A trapped particle with a non-parabolic dispersion

(a) A particle on the line has the energy K + 9x², with ħ = 1 and K = 18p⁶ + 9p³, where p is its momentum. Enclose its lowest level, written 9E₀.
(b) As in (a), with K = 18p⁶ + 36p³.

Bounds are rounded outwards (lower ones down, upper ones up). Gaps and percentages come from the rounded numbers as printed.

(a) In momentum space the trap acts as the kinetic energy and K as the potential. Renaming p as x and dividing by 9 gives H = −d²/dx² + V. Here V = 2x⁶ + x³.

For real W(x), integrating ‖ψ′ + Wψ‖² by parts gives H = A†A + U, with A = d/dx + W and U = V + W′ − W². As A†A ≥ 0, E₀ ≥ inf U, and a number lies under U if the difference can be written with no negative term.

With W = ax, U = 2x⁶ + x³ − a²x² + a, and inf U is largest near a = 0.885. For W = 3x/4,
  W′ = 3/4 and W² = 9x²/16
  U = 2x⁶ + x³ − 9x²/16 + 3/4
  U − 255/1024 = 2x⁶ + x³ − 9x²/16 + 513/1024 = (x + 3/4)²[2x²(x − 3/4)² + (9/4)(x − 19/36)² + 19/72] + 27x²/128 ≥ 0
so E₀ ≥ 255/1024 > 0.24.

With W = bx³ + ax, U = (2 − b²)x⁶ − 2abx⁴ + x³ + (3b − a²)x² + a, and inf U is largest near a = 1.03 and b = 0.830. For W = 7x³/8 + x,
  W′ = 21x²/8 + 1 and W² = 49x⁶/64 + 7x⁴/4 + x²
  U = 79x⁶/64 − 7x⁴/4 + x³ + 13x²/8 + 1
  U − 1 = 79x⁶/64 − 7x⁴/4 + x³ + 13x²/8 = x²(x + 1)²[(79/64)(x − 1)² + 9/32] + (7/16)x²(x + 1/2)² ≥ 0
so E₀ ≥ 1.

With W = kx³ + bx + a, U = (2 − k²)x⁶ − 2bkx⁴ + (1 − 2ak)x³ + (3k − b²)x² − 2abx + b − a², and inf U is largest near a = 0.181, b = 1.25 and k = 0.805. For W = 13x³/16 + 5x/4 + 3/16,
  W′ = 39x²/16 + 5/4 and W² = 169x⁶/256 + 65x⁴/32 + 39x³/128 + 25x²/16 + 15x/32 + 9/256
  U = 343x⁶/256 − 65x⁴/32 + 89x³/128 + 7x²/8 − 15x/32 + 311/256
  U − 23/20 = (x + 1)²[(343/256)(x² − x + 1/5)² + (9/80)(x − 7/24)² + 281/179200] + (45/1792)(x + 1/15)² ≥ 0
so E₀ ≥ 23/20 = 1.15.

Upper bound. The mean energy of any trial state is at least E₀. Take ψ = φ = e^(−x²), so that ψ′/φ = −2x. Averaging over the normalized φ², x is Gaussian with mean 0 and variance 1/4, so ⟨x²⟩ = 1/4, ⟨x³⟩ = 0 and ⟨x⁶⟩ = 15/64. Then
  kinetic = ⟨4x²⟩ = 1
  potential = ⟨2x⁶ + x³⟩ = 15/32
and E₀ ≤ 1 + 15/32 = 47/32 < 1.47.

So 1.15 ≤ E₀ ≤ 1.47, a gap of 22% of the zero-point energy (1.46). Numerically (uncertified) E₀ ≈ 1.330. On the same scale the lower bounds 0.24, 1.00 and 1.15 miss it by 75%, 23% and 12%, and the upper by 9.6%.

(b) Here V = 2x⁶ + 4x³.

With W = ax³, U = (2 − a²)x⁶ + 4x³ + 3ax², and inf U is largest near a = 1.00. For W = x³,
  W′ = 3x² and W² = x⁶
  U = x⁶ + 4x³ + 3x²
  U = x²(x + 1)²[(x − 1)² + 2] ≥ 0
so E₀ ≥ 0.

Upper bound. Take ψ = φ = e^(−5(x + 1/2)²/4), so that ψ′/φ = −5x/2 − 5/4. Averaging over the normalized φ², x is Gaussian with mean −1/2 and variance 1/5, so ⟨x⟩ = −1/2, ⟨x²⟩ = 9/20, ⟨x³⟩ = −17/40 and ⟨x⁶⟩ = 1237/1600. Then
  kinetic = ⟨25x²/4 + 25x/4 + 25/16⟩ = 45/16 − 25/8 + 25/16 = 5/4
  potential = ⟨2x⁶ + 4x³⟩ = 1237/800 − 17/10 = −123/800
and E₀ ≤ 5/4 − 123/800 = 877/800 < 1.10.

So 0.00 ≤ E₀ ≤ 1.10, a gap of 40% of the zero-point energy (2.76). Numerically (uncertified) E₀ ≈ 0.759. On the same scale the lower bound misses it by 28%, and the upper by 12%.